Lowest energy at 8 flux quanta per cell in a rectangular lattice with plane group p2gg

A spinless charge in the infinite plane has H = (−i∇ − A)² + V, with

V = −0.5 C₁ − 0.2 C₂
C₁ = cos x cos y
C₂ = sin x sin 2y

The coordinates are the phases bᵢ·r of the cell's reciprocal basis, so ∇² = ∂x² + 0.75∂y², with energies in units of ħ²b₁²/2m. Reciprocal vectors G = (h, j) have integer entries, and |G|² = h² + 0.75j². Lengths are in units of 1/b₁. The field B = curl A is uniform, and B times the cell's area is 2π × 8. Bound the bottom E₀ of the spectrum.

Bounds are rounded outwards (lower ones down, upper ones up) unless marked ≈, and the factors exp(−X/2) and √(1 − exp(−X)) below are rounded up. Percentages come from the printed numbers.

The cell's area is 4π²/√0.75, so B ≈ 1.1026578, and without V the Landau levels are (2n + 1)B. Term by term V ≥ −(0.5×1 + 0.2×1) = −0.7, and subdividing the cell proves V ≥ v = −0.501. Hence E₀ ≥ B + v ≥ 0.601. By the diamagnetic inequality, E₀ is also at least its value with no field, which plane waves put above −0.038. To mix the two, let K = (−i∇ − A)² ≥ B and write H = 0.9K + (0.1K + V). The bracket is at least the bottom of −0.1∇² + V, which plane waves put above −0.241. So E₀ ≥ 0.9B − 0.241 ≥ 0.751, better than either.

Let P project on the lowest Landau level. It turns a wave exp(iG·r) into exp(−X/2) times a unitary, with X = |G|²/2B. These are the waves of V and V²:

wave | G² | sum of coefficients' sizes ≤ | X | exp(−X/2) ≤
C₁ | 1.75 | 1 | 0.794 | 0.673
C₂ | 4 | 1 | 1.814 | 0.404
C₃ = cos 2y | 3 | 1 | 1.36 | 0.507
C₄ = cos 2x | 4 | 1 | 1.814 | 0.404
C₅ = sin 2x sin y | 4.75 | 1 | 2.154 | 0.341
C₆ = cos 2x cos 2y | 7 | 1 | 3.17 | 0.205
C₇ = sin 2x sin 3y | 10.75 | 1 | 4.87 | 0.088
C₈ = cos 4y | 12 | 1 | 5.44 | 0.066
C₉ = cos 2x cos 4y | 16 | 1 | 7.26 | 0.027

So ‖PVP‖ ≤ 0.5×0.673 + 0.2×0.404 = 0.4173. Each wave leaks out of the level with amplitude √(1 − exp(−X)), so the squared coupling to higher levels is at most (0.5×0.741 + 0.2×0.915)² ≤ 0.307. It's also at most ‖PV²P‖, and
V² = 0.0725 + 0.0625 C₃ + 0.0525 C₄ + 0.05 C₅ + 0.0625 C₆ + 0.05 C₇ − 0.01 C₈ + 0.01 C₉
makes that at most 0.0725 + 0.0625×0.507 + 0.0525×0.404 + 0.05×0.341 + 0.0625×0.205 + 0.05×0.088 + 0.01×0.066 + 0.01×0.027 ≤ 0.161. The two blocks of H are at least B − 0.4173 ≥ 0.6853 and 3B + v ≥ 2.8069. The 2×2 matrix with that diagonal and squared coupling 0.161 gives E₀ ≥ 0.611, which is no improvement. From above, the level's Gaussian state damps each wave by exp(−X). Centred at (0, 0)π, where C₁ ≈ 1.00 and C₂ ≈ 0, it gives E₀ ≤ 0.877.

The unitaries for (1, 0) and (0, 1) commute up to exp(±2πi × 1/8), so they reduce to 8×8 clock and shift matrices, times phases exp(iθ₁) and exp(iθ₂). Now let P keep N levels. At each θ, Ritz's method gives an upper bound. Any E < (2N + 1)B + v is a lower one if no eigenvalue falls below it on subtracting [PV²P − (PVP)²]/[(2N + 1)B + v − E] (Schur). The best state's energy is stationary in θ, so a grid of half-spacing δ misses it by at most ½Σ|V(G)|(|h| + |j|)²δ² ≈ 1.90δ², an allowance that the lower bounds include.

N | (2N + 1)B + v | E₀ ≥ | E₀ ≤ | width/(B − E₀) | allowance for θ | time
1 | 2.81 | 0.838 | 0.859 | 8.2% | 0.00010 | 0.4 s
2 | 5.01 | 0.8447 | 0.8489 | 1.6% | 0.00010 | 0.4 s
4 | 9.42 | 0.84561 | 0.84587 | 0.10% | 1.1×10⁻⁵ | 0.9 s
8 | 18.24 | 0.845643 | 0.845655 | 0.0047% | 1.1×10⁻⁵ | 2.9 s

So 0.845643 ≤ E₀ ≤ 0.845655, and the lattice lowers the energy by between 0.257002 and 0.257015. The lowest level's upper bound alone finds 95% of the proved 0.257002. At other fields:

flux quanta | B | E₀ | B − E₀
0 | 0 | [−0.038, −0.037] | [0.037, 0.038]
4 | 0.5513 | [0.369, 0.371] | [0.180, 0.183]
8 | 1.1026578 | [0.845643, 0.845655] | [0.257002, 0.257015]
16 | 2.2053 | [1.854, 1.856] | [0.349, 0.352]